Smearing bounds for an electron gas in four bands

Point charges Z fill space on a rigid background of charge density −3/(4πr_s³), with Coulomb forces, in Hartree units. We bound the ground-state energy per particle, ε, at r_s = 0.1, 1.5, 8 and 60.

Species | Fixed share | Z | Principal masses | Statistics
A | 0.1 | 1 | 1, 1, 2 | Fermi, four flavours
B | 0.3 | 1 | 3, 3, 60 | Fermi, two flavours
C | 0.5 | 1 | 4, 4, 20 | Fermi, six flavours
D | 0.1 | 1 | 8 | Fermi, two flavours

Bounds are rounded outwards (lower ones down, upper ones up), and each species' trial energy is rounded up. Gaps come from the printed numbers.

Following Lieb and Narnhofer, smear each charge over a radius R, with a share Q(y) of it within yR. By Newton's theorem that lowers the repulsion, and with the self-energies Z²α/R added the electrostatic energy is positive. Here α = (1 + ∫₀¹Q²/y² dy)/2. The background costs ZβR²/(2r_s³) more, with β = ∫₀¹y² dQ. The best R = r_s∛(Zα/β) bounds the potential energy by −cZ^(5/3)/r_s, where c = (3/2)∛(α²β).

(a) The density ∝ y³(1 + 4y²)(1 − y²)² has Q = (10/3)y⁶ + 5y⁸ − 14y¹⁰ + (20/3)y¹², so Q²/y² = (100/9)y¹⁰ + (100/3)y¹² − (205/3)y¹⁴ − (860/9)y¹⁶ + (788/3)y¹⁸ − (560/3)y²⁰ + (400/9)y²². Then 2α = 1 + 100/99 + 100/39 − 41/9 − 860/153 + 788/57 − 80/9 + 400/207 = 12102208/9561123, and β = 5/2 + 4 − 35/3 + 40/7 = 23/42. So ∛(α/β) = 1.049 and c ≤ 0.9047.

(b) The density ∝ y²(1 + 2y)(1 − y⁴) has Q = (9/10)y⁵ + (3/2)y⁶ − (1/2)y⁹ − (9/10)y¹⁰, so Q²/y² = (81/100)y⁸ + (27/10)y⁹ + (9/4)y¹⁰ − (9/10)y¹² − (78/25)y¹³ − (27/10)y¹⁴ + (1/4)y¹⁶ + (9/10)y¹⁷ + (81/100)y¹⁸. Then 2α = 1 + 9/100 + 27/100 + 9/44 − 9/130 − 39/175 − 9/50 + 1/68 + 1/20 + 81/1900 = 9698033/8083075, and β = 9/14 + 9/8 − 9/22 − 3/4 = 375/616. So ∛(α/β) = 0.9951 and c ≤ 0.9043.

(c) The density ∝ (1 + y²)(1 − y⁴) has Q = (105/88)y³ + (63/88)y⁵ − (45/88)y⁷ − (35/88)y⁹, so Q²/y² = (11025/7744)y⁴ + (6615/3872)y⁶ − (5481/7744)y⁸ − (3255/1936)y¹⁰ − (2385/7744)y¹² + (1575/3872)y¹⁴ + (1225/7744)y¹⁶. Then 2α = 1 + 2205/7744 + 945/3872 − 609/7744 − 3255/21296 − 2385/100672 + 105/3872 + 1225/131648 = 385350/294151, and β = 63/88 + 45/88 − 35/88 − 315/968 = 61/121. So ∛(α/β) = 1.091 and c ≤ 0.9005.

The uniform ball has α = β = 3/5 and c = 9/10, the best of these. Ideal Fermi seas, with the masses' geometric mean, bound the kinetic energy by (0.1 × 0.119027 + 0.3 × 0.0608078 + 0.5 × 0.0489244 + 0.1 × 0.0297568)/r_s² = 0.0575829/r_s². From above, fermions take the best of a Fermi sea, a polarized one and a polarized determinant of Gaussians on a bcc lattice. The species are either mixed but independent, or apart in neutral domains, and the table has each one's energy per particle.

r_s | 0.1 | 1.5 | 8 | 60
ε ≥, (a) | −3.289 | −0.5776 | −0.1122 | −0.01507
ε ≥, (b) | −3.285 | −0.5773 | −0.1122 | −0.01506
ε ≥, (c) | −3.247 | −0.5748 | −0.1117 | −0.01500
ε ≥, uniform balls | −3.242 | −0.5745 | −0.1117 | −0.01499
A mixed | 10.233 (sea) | −0.0584 (sea) | −0.0328 (crystal) | −0.00599 (crystal)
B mixed | 3.512 (sea) | −0.1881 (crystal) | −0.0575 (crystal) | −0.00915 (crystal)
C mixed | 2.506 (sea) | −0.2289 (crystal) | −0.0687 (crystal) | −0.01087 (crystal)
D mixed | 0.850 (sea) | −0.1859 (crystal) | −0.0445 (crystal) | −0.00656 (crystal)
ε ≤, mixed | 3.415 | −0.1953 | −0.0593 | −0.00943
A apart | 51.650 (sea) | 0.0057 (sea) | −0.0519 (crystal) | −0.01198 (crystal)
B apart | 9.731 (sea) | −0.2266 (polarized) | −0.0803 (crystal) | −0.01339 (crystal)
C apart | 4.760 (sea) | −0.2503 (polarized) | −0.0836 (crystal) | −0.01354 (crystal)
D apart | 9.231 (sea) | −0.3105 (crystal) | −0.0885 (crystal) | −0.01379 (crystal)
ε ≤, apart | 11.388 | −0.2236 | −0.0799 | −0.01336
best gap/(0.9/r_s) | 74% | 58% | 28% | 11%

With each species in its own neutral domain, the kinetic bound becomes 0.148597/r_s², so ε ≥ 5.859 at r_s = 0.1. That exceeds the upper bound, so there they don't separate in that way.